Ground-state bootstrap of coupled anharmonic modes

On the whole of ℝ², with ħ = 1, H = ½(p_x² + p_y²) + V and
  V = −2x² + x⁴ + 0.5y² + 0.25y⁴ + x²y² − 0.1xy.
Bound the ground energy E₀ on both sides.

Bounds, including derived ones, are rounded outwards (lower ones down, upper ones up). Widths and growth factors come from the printed numbers, and keep two significant digits.

The ground state is invariant under (x, y) → (−x, −y). The partial derivatives of V are
  V_x = 4x³ + 2xy² − 4x − 0.1y
  V_y = 2x²y + y³ − 0.1x + y
Stationarity, ⟨[H, O]⟩ = 0, gives
  O = xp_x: ⟨p_x²⟩ = 4⟨x⁴⟩ + 2⟨x²y²⟩ − 4⟨x²⟩ − 0.1⟨xy⟩
  O = yp_y: ⟨p_y²⟩ = 2⟨x²y²⟩ + ⟨y⁴⟩ − 0.1⟨xy⟩ + ⟨y²⟩
  O = xp_y − yp_x: −2⟨x³y⟩ − ⟨xy³⟩ − 0.1⟨x²⟩ + 5⟨xy⟩ + 0.1⟨y²⟩ = 0
So E₀ = ⟨ε⟩, with ε = 3x⁴ + 3x²y² + 0.75y⁴ − 4x² − 0.2xy + y².

Every state has ⟨O†O⟩ ≥ 0, and the ground state also has ⟨O†[H, O]⟩ ≥ 0, as O cannot lower its energy. For O = ∂_x + W, with a polynomial W, these are ⟨P⟩ ≥ 0 and ⟨N⟩ ≥ 0, where
  P = xV_x + W² − W_x, N = ½V_xx − 2WV_x + 0.5|∇W|², and likewise in the other variables.

From below:
  O = ∂_x + 0.5x: P₁ = 4x⁴ + 2x²y² − 3.75x² − 0.1xy − 0.5
  O = ∂_y + 1.8y: P₂ = 2x²y² + y⁴ − 0.1xy + 4.24y² − 1.8
  ε − 0.5P₁ − 0.5P₂ = x⁴ + x²y² + 0.25y⁴ − 2.125x² − 0.1xy − 1.12y² + 1.15
This equals −0.17 + vᵀGv, where the positive pivots of G's Gaussian elimination show that it is a sum of squares:
  v = (y², xy, x², 1), G = [0.25, 0, 0.46, −0.56; 0, 0.08, 0, −0.05; 0.46, 0, 1, −1.0625; −0.56, −0.05, −1.0625, 1.32], pivots ≈ 0.25, 0.080, 0.15, 0.028
Hence E₀ ≥ −0.17.

From above:
  O = ∂_x + 2.4x: N₃ = −19.2x⁴ − 9.6x²y² + 25.2x² + 0.48xy + y² + 0.88
  O = ∂_y + 2y: N₄ = −8x²y² − 4y⁴ + x² + 0.4xy − 2.5y² + 2.5
  −ε − 0.16N₃ − 0.26N₄ = 0.072x⁴ + 0.616x²y² + 0.29y⁴ − 0.292x² + 0.0192xy − 0.51y² − 0.7908
This equals −1.1 + vᵀGv:
  v = (y², xy, x², 1), G = [0.29, 0, 0.12, −0.255; 0, 0.376, 0, 0.0096; 0.12, 0, 0.072, −0.146; −0.255, 0.0096, −0.146, 0.3092], pivots ≈ 0.29, 0.38, 0.022, 0.011
Hence E₀ ≤ 1.1.

Give weight 1 to x and y and weight 2 to each momentum. Both conditions, for all O up to a total weight, and stationarity, for products of two such O, form a semidefinite program in the moments. Its least and greatest ⟨H⟩ bound E₀, and its duals are checked exactly. The width between the bounds is relative to the zero-point energy, E₀ − min V ≈ 1.66.

constraints | free moments | lower | upper | width | seconds
⟨V⟩ with position moments only | 8 | −1.0017 | none | — | 0.02
weight 2, without ⟨O†[H, O]⟩ ≥ 0 | 7 | 0.004 | none | — | 0.03
weight 2 (8 operators) | 7 | 0.004 | 1.04 | 0.62 | 0.05
weight 3 (16 operators) | 15 | 0.633 | 0.86 | 0.14 | 0.07
weight 4 (30 operators) | 24 | 0.65589 | 0.676 | 0.012 | 0.2
weight 5 (50 operators) | 39 | 0.6560393 | 0.656053 | 8.3×10⁻⁶ | 0.6
weight 6 (80 operators) | 55 | 0.65604056 | 0.65604060 | 2.4×10⁻⁸ | 2

Trial states give E₀ ≤ 0.6641 (Hartree product) and E₀ ≤ 0.65604057 (44 oscillator states a variable). The bootstrap's upper bound passes the first at weight 5.

With constraints left out at weight 5, each bound's distance from the opposite end of the best interval, [0.65604056, 0.65604057], grows by the factor in brackets:

restriction | lower | upper
momenta appear in no product | 0.626 (×24000) | 0.92 (×21000)
no product of two momenta | 0.65586 (×140) | 0.6651 (×730)
⟨O†O⟩ only without momenta | 0.65586 (×140) | 0.6584 (×190)
⟨O†O⟩ only to weight 4 | 0.656018 (×18) | 0.6572 (×93)
no O of weight 5 acts on y | 0.655960 (×63) | 0.6585 (×200)

The same constraints bound other means. The further columns are uncertified.

mean of | certified at weight 5 | a loose optimum at weight 2, without ⟨O†[H, O]⟩ ≥ 0 | Hartree product state
x² | [0.50866, 0.50868] | 0.9315 | 0.50
y² | [0.30113, 0.30114] | 0.28 | 0.30
xy | [0.009658, 0.009660] | 0.023 | 0 within 10⁻⁴
x⁴ | [0.59292, 0.59295] | 0.9260 | 0.58
p_x² | [0.61319, 0.61323] | 0.27 | 0.61

The loose optimum has ⟨x⁴⟩/⟨x²⟩² = 1.07, while the true ratio is in [2.291, 2.292]. The covariance of x and y is in [0.009658, 0.009660], so they are correlated. The variance of y is at least 0.301, so the dipole sum rule makes its polarizability at least 4 × 0.301² ≥ 0.362.